Diamagnetism and the Landau bound combined

(a) A particle in the plane has H = Π² + V, where Π = p − A and ħ = 2m = 1. The field curl A is B = 4r² + 4, and V = r⁴/2 − 2r². Enclose its lowest energy E₀ over all angular momenta.
(b) As in (a), with V = 2r⁴ − 2r².
(c) As in (a), with V = 4r⁴ − 2r².

Bounds are rounded outwards (lower ones down, upper ones up). Gaps and percentages come from the rounded numbers as printed.

(a) As [Π₁, Π₂] = iB, Π² − B is a square. By the diamagnetic inequality also Π² ≥ div W − W² for any radial field W, with div W = W′ + W/r. Mixing them in shares θ and 1 − θ gives H ≥ U = V + θB + (1 − θ)(div W − W²).

θ = 1 has U = r⁴/2 + 2r² + 4, and so E₀ ≥ 4.

θ = 0 with W = r²/2 − r/2 has
  U = r⁴/2 − 2r² + (−r⁴/4 + r³/2 − r²/4 + 3r/2 − 1) = r⁴/4 + r³/2 − 9r²/4 + 3r/2 − 1
  U + 9/8 = r⁴/4 + r³/2 − 9r²/4 + 3r/2 + 1/8 = r(r − 5/4)²(r/4 + 9/8) + (11/64)(r − 3/4)² + 29/1024 ≥ 0
so E₀ ≥ −9/8 = −1.125.

θ = 9/10 with W = 9r/2 has
  U = r⁴/2 − 2r² + (9/10)(4r² + 4) + (1/10)(9 − 81r²/4) = r⁴/2 − 17r²/40 + 9/2
  U − 22/5 = r⁴/2 − 17r²/40 + 1/10 = (1/2)(r² − 17/40)² + 31/3200 ≥ 0
so E₀ ≥ 22/5 = 4.4.

Upper bound. Take A azimuthal, of size r³ + 2r. Radial states see the potential r⁶ + 9r⁴/2 + 2r². Take ψ = (1 + 9r²/8)φ with φ = e^(−9r²/4), so that ψ′/φ = −81r³/16 − 9r/4. Averaging over the normalized φ², ⟨rⁿ⁺²⟩/⟨rⁿ⟩ = (n + 2)/9, so ⟨r²⟩ = 2/9, ⟨r⁴⟩ = 8/81, ⟨r⁶⟩ = 16/243, ⟨r⁸⟩ = 128/2187 and ⟨r¹⁰⟩ = 1280/19683. Then
  norm = ⟨81r⁴/64 + 9r²/4 + 1⟩ = 1/8 + 1/2 + 1 = 13/8
  kinetic = ⟨6561r⁶/256 + 729r⁴/32 + 81r²/16⟩ = 27/16 + 9/4 + 9/8 = 81/16
  potential = ⟨81r¹⁰/64 + 1017r⁸/128 + 437r⁶/32 + 9r⁴ + 2r²⟩ = 20/243 + 113/243 + 437/486 + 8/9 + 4/9 = 1351/486
and E₀ ≤ (81/16 + 1351/486)/(13/8) = 30491/6318 < 4.8261.

So 4.4000 ≤ E₀ ≤ 4.8261, a gap of 7.9% of ⟨Π²⟩ (5.38). Numerically (uncertified) E₀ ≈ 4.81846. On the same scale the lower bounds 4.0000, −1.1250 and 4.4000 miss it by 15%, 110% and 7.8%, and the upper by 0.14%.

(b) θ = 1 has U = 2r⁴ + 2r² + 4, and so E₀ ≥ 4.

θ = 0 with W = r² + 1/4 has
  U = 2r⁴ − 2r² + (−r⁴ − r²/2 + 3r − 1/16 + 1/(4r)) = r⁴ − 5r²/2 + 3r − 1/16 + 1/(4r)
  r(U − 11/8) = r⁵ − 5r³/2 + 3r² − 23r/16 + 1/4 = (r − 1/2)²[(r − 1/2)²(r + 2) + 1/2] ≥ 0
so E₀ ≥ 11/8 = 1.375.

θ = 9/10 with W = 5r has
  U = 2r⁴ − 2r² + (9/10)(4r² + 4) + (1/10)(10 − 25r²) = 2r⁴ − 9r²/10 + 23/5
  U − 359/80 = 2r⁴ − 9r²/10 + 9/80 = 2(r² − 9/40)² + 9/800 ≥ 0
so E₀ ≥ 359/80 > 4.487.

Upper bound. Take A azimuthal, of size r³ + 2r. Radial states see the potential r⁶ + 6r⁴ + 2r². Take ψ = (1 + 3r²/2)φ with φ = e^(−5r²/2), so that ψ′/φ = −15r³/2 − 2r. Averaging over the normalized φ², ⟨rⁿ⁺²⟩/⟨rⁿ⟩ = (n + 2)/10, so ⟨r²⟩ = 1/5, ⟨r⁴⟩ = 2/25, ⟨r⁶⟩ = 6/125, ⟨r⁸⟩ = 24/625 and ⟨r¹⁰⟩ = 24/625. Then
  norm = ⟨9r⁴/4 + 3r² + 1⟩ = 9/50 + 3/5 + 1 = 89/50
  kinetic = ⟨225r⁶/4 + 30r⁴ + 4r²⟩ = 27/10 + 12/5 + 4/5 = 59/10
  potential = ⟨9r¹⁰/4 + 33r⁸/2 + 47r⁶/2 + 12r⁴ + 2r²⟩ = 54/625 + 396/625 + 141/125 + 24/25 + 2/5 = 401/125
and E₀ ≤ (59/10 + 401/125)/(89/50) = 2277/445 < 5.117.

So 4.487 ≤ E₀ ≤ 5.117, a gap of 12% of ⟨Π²⟩ (5.37). Numerically (uncertified) E₀ ≈ 5.1076. On the same scale the lower bounds 4.000, 1.375 and 4.487 miss it by 21%, 70% and 12%, and the upper by 0.18%.

(c) θ = 1 has U = 4r⁴ + 2r² + 4, and so E₀ ≥ 4.

θ = 0 with W = 7r²/4 + 1/2 has
  U = 4r⁴ − 2r² + (−49r⁴/16 − 7r²/4 + 21r/4 − 1/4 + 1/(2r)) = 15r⁴/16 − 15r²/4 + 21r/4 − 1/4 + 1/(2r)
  r(U − 19/8) = 15r⁵/16 − 15r³/4 + 21r²/4 − 21r/8 + 1/2 = (r − 2/3)²[(r − 2/3)²(15r/16 + 5/2) + 37r/96 + 1/72] + r³/32 + 7r²/36 ≥ 0
so E₀ ≥ 19/8 > 2.37.

θ = 9/10 with W = 2r² + 5r has
  U = 4r⁴ − 2r² + (9/10)(4r² + 4) + (1/10)(−4r⁴ − 20r³ − 25r² + 6r + 10) = 18r⁴/5 − 2r³ − 9r²/10 + 3r/5 + 23/5
  U − 23/5 = 18r⁴/5 − 2r³ − 9r²/10 + 3r/5 = r(r − 1/2)²(18r/5 + 3/2) + (1/10)r(r − 3/2)² ≥ 0
so E₀ ≥ 23/5 = 4.6.

Upper bound. Take A azimuthal, of size r³ + 2r. Radial states see the potential r⁶ + 8r⁴ + 2r². The state ψ = e^(−ar²/2) has ⟨rⁿ⁺²⟩/⟨rⁿ⟩ = (n + 2)/(2a), and kinetic energy a. So ⟨H⟩ = a + 6/a³ + 16/a² + 2/a, which has a minimum near a = 3.53, and a = 7/2 gives E₀ ≤ 7/2 + 48/343 + 64/49 + 4/7 = 3785/686 < 5.52.

So 4.60 ≤ E₀ ≤ 5.52, a gap of 17% of ⟨Π²⟩ (5.40). Numerically (uncertified) E₀ ≈ 5.446. On the same scale the lower bounds 4.00, 2.37 and 4.60 miss it by 27%, 57% and 16%, and the upper by 1.4%.